Bazley's bounds for two particles on a sphere around a magnetic monopole, with Lorentzian repulsion

Two charged particles on a sphere that is pierced evenly by four flux quanta have H = ½(π₁² + π₂²) + V, with V = 10/(1 + r²) along the chord r, for unit radius. The π are kinetic momenta, every Landau level is kept, and there is no Zeeman term. E is the second level with total angular momentum 0, whose states are spatially symmetric.

Bounds are rounded outwards (lower ones down, upper ones up). Gaps come from the printed numbers.

Write the state as f(r) times the free state in the lowest Landau level. On f, H = 2 + K + V, and means ⟨…⟩ have the weight r⁹ on [0, 2]. Here Krᵏ = ¼k(k + 10) rᵏ − k(k + 8) rᵏ⁻², so Kr² = −20 + 6r² and Kr⁴ = −48r² + 14r⁴. ⟨Krᵏ⟩ = 0 gives ⟨r²⟩ = 10/3, ⟨r⁴⟩ = 80/7, ⟨r⁶⟩ = 40, ⟨r⁸⟩ = 1280/9 and ⟨r¹⁰⟩ = 512.

K has eigenfunctions f₀ = 1, f₁ = 1 − (3/10)r² and f₂ = 1 − (7/10)r² + (7/60)r⁴, at 0, 6 and 14, and ⟨f₁²⟩ = ⟨1 − (3/5)r² + (9/100)r⁴⟩ = 1 − 2 + 36/35 = 1/35 and ⟨f₂²⟩ = ⟨1 − (7/5)r² + (217/300)r⁴ − (49/300)r⁶ + (49/3600)r⁸⟩ = 1 − 14/3 + 124/15 − 98/15 + 784/405 = 1/405. If P projects on the first n, Schwarz's inequality gives Bazley's V ≥ P(PV⁻¹P)⁻¹P. K plus this smaller operator is an n × n matrix with all other levels untouched, so its levels are lower bounds. V⁻¹ = (1 + r²)/10 needs
⟨f₀|1 + r²|f₀⟩ = ⟨1 + r²⟩ = 1 + 10/3 = 13/3
⟨f₀|1 + r²|f₁⟩ = ⟨1 + (7/10)r² − (3/10)r⁴⟩ = 1 + 7/3 − 24/7 = −2/21
⟨f₁|1 + r²|f₁⟩ = ⟨1 + (2/5)r² − (51/100)r⁴ + (9/100)r⁶⟩ = 1 + 4/3 − 204/35 + 18/5 = 11/105
⟨f₀|1 + r²|f₂⟩ = ⟨1 + (3/10)r² − (7/12)r⁴ + (7/60)r⁶⟩ = 1 + 1 − 20/3 + 14/3 = 0
⟨f₁|1 + r²|f₂⟩ = ⟨1 − (101/150)r⁴ + (7/24)r⁶ − (7/200)r⁸⟩ = 1 − 808/105 + 35/3 − 224/45 = −2/315
⟨f₂|1 + r²|f₂⟩ = ⟨1 − (2/5)r² − (203/300)r⁴ + (14/25)r⁶ − (539/3600)r⁸ + (49/3600)r¹⁰⟩ = 17/2025.
Normalized, V⁻¹ ≈ [[0.4333, −0.05634, 0], [−0.05634, 0.3667, −0.07559], [0, −0.07559, 0.3400]], which is inverted before rounding.
For n = 2, inverting and adding K gives [[2.355, 0.362], [0.362, 8.783]], with second eigenvalue 5.569 + √(3.214² + 0.362²) ≈ 8.803 < 14, so E − 2 ≥ 8.803.
For n = 3, inverting and adding K gives [[2.3570, 0.3796, 0.0844], [0.3796, 8.9194, 0.6491], [0.0844, 0.6491, 17.0855]], with second eigenvalue 8.889 < 24, so E − 2 ≥ 8.889.

Rayleigh–Ritz in the same functions gives upper bounds. Here are the bounds on E − 2, with gaps relative to V's shift of this level, about 2.89.
n | lower | upper | gap
2 | 8.803 | 8.953 | 5.2%
3 | 8.8893 | 8.8935 | 0.15%
4 | 8.89239 | 8.89264 | 0.0087%
8 | 8.892606788 | 8.892606809 | 7.3×10⁻⁷%
16 | 8.89260680767 | 8.89260680768 | 3.5×10⁻¹⁰%
Altogether 10.89260680767 ≤ E ≤ 10.89260680768.